Closed-form bounds for a benzenoid C₂₈H₁₆ hydrocarbon of seven rings in the Hubbard model

The molecule is C₂₈H₁₆, with the SMILES c1cc2cccc3c4ccc5c(cc6cccc7cccc5c76)c4cc(c1)c23. Its 28 carbons, numbered in that order, have one π orbital each, and the 34 bonds are 1–2–…–23, 24–25–26–27, 1–27, 3–28, 7–28, 8–24, 11–22, 12–24, 14–23, 18–23 and 26–28. The Hamiltonian is H = −t Σ hᵢⱼ + U Σ nᵢ↑nᵢ↓, where hᵢⱼ = Σσ (c†ᵢσ cⱼσ + h.c.) hops along a bond. Here t = 1 and U = 2, so energies are in units of t.

We bracket E₀, the lowest energy of this finite lattice model with 28 π electrons, from the bond graph and its spectrum. Working figures are rounded, while bounds come from interval arithmetic.

Bounds are rounded outwards (lower ones down, upper ones up), and working figures to the nearest. Gaps and percentages come from the printed bounds, and a percentage after “at least” is rounded down.

The graph is bipartite, with the 14 atoms 1, 3, 5, 7, 9, 11, 13, 15, 17, 19, 21, 23, 24 and 26 on one sublattice and 14 on the other, so by Lieb's theorem the ground state has spin 0. Its adjacency matrix A has no zero eigenvalues, and the eigenvalues are ±x, where y = x² solves y¹⁴ − 34y¹³ + 509y¹² − … + 81 = 0. So x = 2.59745, 2.44177, 2.10401, 1.78007, 1.76011, 1.66646, 1.36437, 1.24564, 1.07906, 1 (twice), 0.79877, 0.76926 and 0.11463. Dropping the repulsion gives E₀ ≥ −2Σx ≥ −39.444.

At half filling the repulsion equals Σ(nᵢ − 1)². Give each atom all of its repulsion and half of each hop. Its d neighbours act as one orbital with hopping √d/2, so that star's lowest energy is 0.5 − √(0.25 + d). With 16 of degree 2 and 12 of degree 3, E₀ ≥ −16×1.0000 − 12×1.3028 = −31.6336.

Langer and Mattis's bound splits H − 14 by spin, into two copies of Tσ + 0.5Σsᵢ(nᵢσ − ½), where Tσ is one spin's hopping and sᵢ = 2nᵢ,−σ − 1 = ±1 is conserved. With s the diagonal matrix of those signs, each is at least −½tr√(A² + 0.25 − 0.5(As + sA)). Changing sign on one sublattice reverses only the last term, so by concavity it can be dropped:
E₀ ≥ 14 − tr√(A² + 0.25) ≈ 14 − 2(2.6451 + 2.4924 + 2.1626 + 1.8490 + 1.8298 + 1.7399 + 1.4531 + 1.3422 + 1.1893 + 2×1.1180 + 0.9424 + 0.9175 + 0.5130) = −28.6246, and the certified bound is E₀ ≥ −28.625.

For upper bounds, let the two spins fill the negative levels of −A with opposite staggered potentials ±Δ. At Δ = 0.2, with ω = √(x² + Δ²), each eigenvalue ±x contributes −x²/ω to the hopping energy and Δ/ω to the total staggered moment.

x | eigenvalues | ω | x²/ω | Δ/ω
2.59745 | 2 | 2.6051 | 2.5898 | 0.0768
2.44177 | 2 | 2.4499 | 2.4337 | 0.0816
2.10401 | 2 | 2.1135 | 2.0946 | 0.0946
1.78007 | 2 | 1.7913 | 1.7689 | 0.1117
1.76011 | 2 | 1.7714 | 1.7489 | 0.1129
1.66646 | 2 | 1.6784 | 1.6546 | 0.1192
1.36437 | 2 | 1.3790 | 1.3499 | 0.1450
1.24564 | 2 | 1.2616 | 1.2299 | 0.1585
1.07906 | 2 | 1.0974 | 1.0610 | 0.1822
1.00000 | 4 | 1.0198 | 0.9806 | 0.1961
0.79877 | 2 | 0.8234 | 0.7749 | 0.2429
0.76926 | 2 | 0.7948 | 0.7445 | 0.2516
0.11463 | 2 | 0.2305 | 0.0570 | 0.8677

The hopping energy is −38.9378, and the moment per atom is m = 0.20264. Each atom's double occupancy is (1 − mᵢ²)/4, and uneven moments only lower the total, so this spin-density wave's repulsion is at most 14(1 − m²) ≈ 13.4251, and E₀ ≤ −25.512. A self-consistent unrestricted determinant reaches −25.568, with |n↑ − n↓| = 0.37 (13, 25), 0.31 (2, 15, 17, 27), 0.26 (4, 19), 0.25 (6, 21), 0.23 (9, 10), 0.19 (1, 8, 11, 16), 0.17 (5, 12, 20, 24), 0.15 (14, 26), 0.14 (7, 22), 0.13 (3, 18) and 0.11 (23, 28) on the atoms in brackets.

The free determinant Φ can also be mixed with Σ(nᵢ↑ − ½)(nᵢ↓ − ½)Φ. Φ's bond orders pᵢⱼ = (sign A)ᵢⱼ are 0.687 (1–2), 0.652 (1–27), 0.550 (2–3), 0.553 (3–4), 0.527 (3–28), 0.694 (4–5), 0.644 (5–6), 0.613 (6–7), 0.443 (7–8), 0.541 (7–28), 0.628 (8–9), 0.497 (8–24), 0.650 (9–10), 0.662 (12–13), 0.434 (12–24), 0.531 (13–14), 0.586 (14–15) and 0.510 (14–23) up to symmetry. Before rounding, they have Σp⁴ = 4.3321 over all pairs and Σp³ = 6.9675 over bonds. By Wick's theorem the new state has norm² v = (28 + 2×4.3321)/16 = 2.2915, and lies (39.4432 + 2×6.9675)/(4v) = 5.8235 above Φ. This two-state mixture has about −25.4432 + 2.91175 − √(2.91175² + 4v), and gives E₀ ≤ −26.731.

With the two-state mixture, −28.625 ≤ E₀ ≤ −26.731, a gap of 7.1% of that state's binding energy from separate atoms. A matrix-product state of bond dimension 200 reaches −27.169, so at least 23% of that gap is on the upper side. The ground state is also a trial state at any other U′, with energy E₀ + (U′ − 2)D, where D = Σ⟨nᵢ↑nᵢ↓⟩. Langer and Mattis's bound is −36.210 at U′ = 0.5 and −21.796 at U′ = 4, so (−21.796 + 27.169)/2 ≤ D ≤ (−27.169 + 36.210)/1.5. The mean double occupancy D/28 therefore lies between 0.095 and 0.216.